Diffusion coefficient of a lattice gas whose particles have two internal states

Each site of an infinite chain is empty (0) or holds one particle, in state X or Y. Strings of adjacent sites change at these rates:
X0 ⇌ 0X: 2 both ways
Y0 ⇌ 0Y: 1 both ways
XY ⇌ YX: 2 both ways
X ⇌ Y: 1/2 forward, 1 back
In equilibrium the sites are independent, and 0, X, Y have probabilities 1/4, 1/2, 1/4. Particles are conserved, so there is no gap: if nothing else is conserved, hydrodynamics predicts that a wave of small wave number k relaxes at the rate Dk². Bound the Green–Kubo coefficient D.

Bounds are rounded outwards (lower ones down, upper ones up). Percentages come from the printed bounds, and the one after “at least” is rounded down.

The density is 3/4, and the particle number's variance per site is χ = 3/16. By the Varadhan–Spohn formula, Dχ is the infimum of ΣPc(d + δG)². The sum is over the forward moves, of probability P, rate c and particle displacement d, and δG is the change in any weighted count G of local patterns. G = 0 gives Dχ ≤ (1/8)(2) + (1/16) = 5/16, so D ≤ 5/3.

Upper bounds. Let N count a pattern, with * for any site. Scaling one count optimally removes b²/A, where b = ΣPc·d·δG and A = ΣPc·δG². For G = N(XY) − N(YX), the flux Pc splits by (d, δG), apart from (0, 0), as (0, −2): 1/64, (0, −1): 9/64, (0, 1): 3/64, (1, −2): 1/64, (1, −1): 1/32, (1, 0): 5/32, (1, 1): 3/32, (1, 2): 1/64. The distinct gains from a pattern of up to 3 sites that contains no 0, alone or less its mirror image:
G | b | A | D ≤
N(XY) | 1/32 | 11/32 | 1.652
N(XXY) | 1/64 | 13/64 | 1.661
N(XYY) | 1/128 | 19/128 | 1.665
N(XY) − N(YX) | 1/16 | 1/2 | 1.625
N(XXY) − N(YXX) | 1/32 | 17/64 | 1.648
N(XYY) − N(YYX) | 1/64 | 33/256 | 1.657
Together, N(XY) − N(YX) and N(X*Y) − N(Y*X) have A = [[16,−7], [−7,17]]/32 and b = (1/16, 0). The weights −A⁻¹b = (−34/223, −14/223) remove b·A⁻¹b, and give D ≤ 1.616.

Lower bounds. Take other reversible rates a, of either sign, on the same moves, such that forward minus backward rates in a window equal h(window less its last site) − h(window less its first). Then ΣPa·δG = 0 for every G, and Cauchy–Schwarz gives Dχ ≥ (ΣPad)²/Σ(Pa²/c).
With each rule padded to 2 sites (an odd extra site goes on the right), take a = 5 for X0→0X, 4 for Y0→0Y, 1 for XY→YX, and otherwise 0. Then h = 5[X] + 4[Y], where brackets test a pattern. So Dχ ≥ (7/8)²/(21/8), and D ≥ 14/9.
With each rule padded to 3 sites (an odd extra site goes on the right), take a = 16 for X00→0X0, 16 for X0X→0XX, 16 for X0Y→0XY, 11 for Y00→0Y0, 11 for Y0X→0YX, 11 for Y0Y→0YY, 2 for XY0→YX0, 2 for XYX→YXX, 2 for XYY→YXY, 1 for 0XX→0YX, 1 for 0XY→0YY, −1 for XX0→XY0, −1 for YX0→YY0, and otherwise 0. Then h = 16[X*] − [XX] − [XY] + 11[Y*] + 2[YX] + 2[YY]. So Dχ ≥ (43/16)²/(387/16), and D ≥ 43/27.

Optimizing over all patterns, or all such rates, within a window:
sites | independent choices of a | D ≥ | D ≤ | seconds
2 | 2 | 1.555 | 1.625 | <0.01
3 | 4 | 1.592 | 1.6158 | 0.01
4 | 15 | 1.598 | 1.6134 | 0.1
5 | 41 | 1.6065 | 1.6127 | 1
6 | 128 | 1.6085 | – | 1

So 1.6085 ≤ D ≤ 1.6127, a width of 0.26% of the upper bound. The uncorrelated estimate G = 0 is too high by at least 3.3%. With the same rates at other densities (a on 5 sites, G on 4):
density | bound from G = 0 | D ≥ | D ≤
1/4 | 1.667 | 1.648 | 1.651
1/2 | 1.667 | 1.628 | 1.633
9/10 | 1.667 | 1.591 | 1.601
27/28 | 1.667 | 1.585 | 1.596